Three-photon Rabi model with a Kerr term: can a converged truncation be trusted?

A doublet (σz = ±1, σ₊ = σ₋† = |↑⟩⟨↓|) couples to an untruncated oscillator a. In units of a's quantum,
H = a†a + 1.5σz + 0.001125a†²a² + 0.03(a³ + a†³)(σ₊ + σ₋).
Among the states that H connects to |1,↓⟩ (one quantum), the lowest level seems to settle when a few are kept. Is that plateau the sector's ground energy?

Bounds are rounded outwards (lower ones down, upper ones up). Gaps and percentages come from the printed numbers, and the percentage for the plateau is rounded up.

a³σ₊ annihilates |1,↓⟩, and a†³σ₊ and a†³σ₋ alternately generate |1,↓⟩, |4,↑⟩, |7,↓⟩, |10,↑⟩, |13,↓⟩, …. In this chain d(n) = ⟨n|H|n⟩ and β(n) = ⟨n−1|H|n⟩², counting sites from 0.
|6j+1,↓⟩: d(2j) = (6j+1) − 1.5 + 0.001125(6j+1)(6j) = 0.0405j² + 6.00675j − 0.5, β(2j) = 0.0009(6j+1)(6j)(6j−1).
|6j+4,↑⟩: d(2j+1) = (6j+4) + 1.5 + 0.001125(6j+4)(6j+3) = 0.0405j² + 6.04725j + 5.5135, β(2j+1) = 0.0009(6j+4)(6j+3)(6j+2).
Thus d = −0.5, 5.5135, 5.54725, 11.60125, 11.6755, 17.77, 17.88475, 24.01975, … and β = 0, 0.0216, 0.189, 0.648, 1.5444, 3.024, 5.2326, 8.316, ….

Cut after sites 1, 2, 3, 4, 6 and 8, the chain gives the upper bounds −0.50358977, −0.50360849, −0.50360866, −0.50360866, −0.50360866 and −0.50360866.

Further along, a flat wave of alternating sign has about this energy:
n | (d(n) + d(n+1))/2 | β(n+1) | β(n+2) | mean d minus both √β
2 | 8.57425 | 0.648 | 1.5444 | 6.53
4 | 14.72275 | 3.024 | 5.2326 | 10.7
10 | 33.65425 | 32.3136 | 41.958 | 21.5
20 | 66.82675 | 224.9856 | 258.687 | 35.7
40 | 139.24675 | 1674.6696 | 1800.225 | 55.9
100 | 405.10675 | 25036.0416 | 25787.079 | 86.3
200 | 1010.20675 | 197330.0616 | 200289.969 | 118
400 | 2827.90675 | 1566892.1016 | 1578643.749 | 320

For any weight q > 0, a link can lower the energy by at most qψ(n)² + (β/q)ψ(n−1)², by a completed square. So H ≥ diag R, with R(n) = d(n) − q(n) − β(n+1)/q(n+1) and q(0) = 0. The weights q(2j) = 0.001(6j+1)(6j) and q(2j+1) = 0.001(6j+4)(6j+3) give
R(2j) = 0.0405j² + 6.00675j − 0.5 − 0.001(6j+1)(6j) − 0.9(6j+2) = 0.0045j² + 0.60075j − 2.3,
R(2j+1) = 0.0405j² + 6.04725j + 5.5135 − 0.001(6j+4)(6j+3) − 0.9(6j+5) = 0.0045j² + 0.60525j + 1.0015.
So the lowest energy is E ≥ R(0) = −2.3.

Now keep up to 6 sites exact. Beyond site 5, R(n) ≥ R(6) = −0.45725 ≥ x = −0.50362, so there the pivots of H − x, eliminated inwards by p(n) = d(n) − x − β(n+1)/p(n+1), are at least q(n). From q(6) = 0.342, rounding down:
p(5): 18.27362 − 5.2326/0.342 → 2.97362
p(4): 12.17912 − 3.024/2.97362 → 11.16217
p(3): 12.10487 − 1.5444/11.16217 → 11.9665
p(2): 6.05087 − 0.648/11.9665 → 5.99671
p(1): 6.01712 − 0.189/5.99671 → 5.9856
p(0): 0.00362 − 0.0216/5.9856 → 0.00001
All are positive, so E ≥ −0.50362. Each row below is a separate certificate, whose pivots keep more digits than the worked ones. With S = d(0) − E ≈ 0.00361:
last site kept | lower (pivots) | upper (chain cut there) | gap/S | time
1 | −1.70 (tail) | −0.50 | 332 | 5 ms
2 | −1.68 | −0.50 | 327 | 5 ms
3 | −1.09 (tail) | −0.50 | 163 | 5 ms
4 | −1.05 | −0.50 | 152 | 6 ms
5 | −0.5036086660 | −0.5036086658 | 5.5e-8 | 5 ms
(tail): set by the least R further out.

So the plateau is the lowest level, to within 0.0002% of S. The last trial state peaks on site 0, |1,↓⟩, with ⟨a†a⟩ ≈ 1.00 and ⟨σz⟩ ≈ −0.999 (uncertified). The first bound is short by 49762% of S.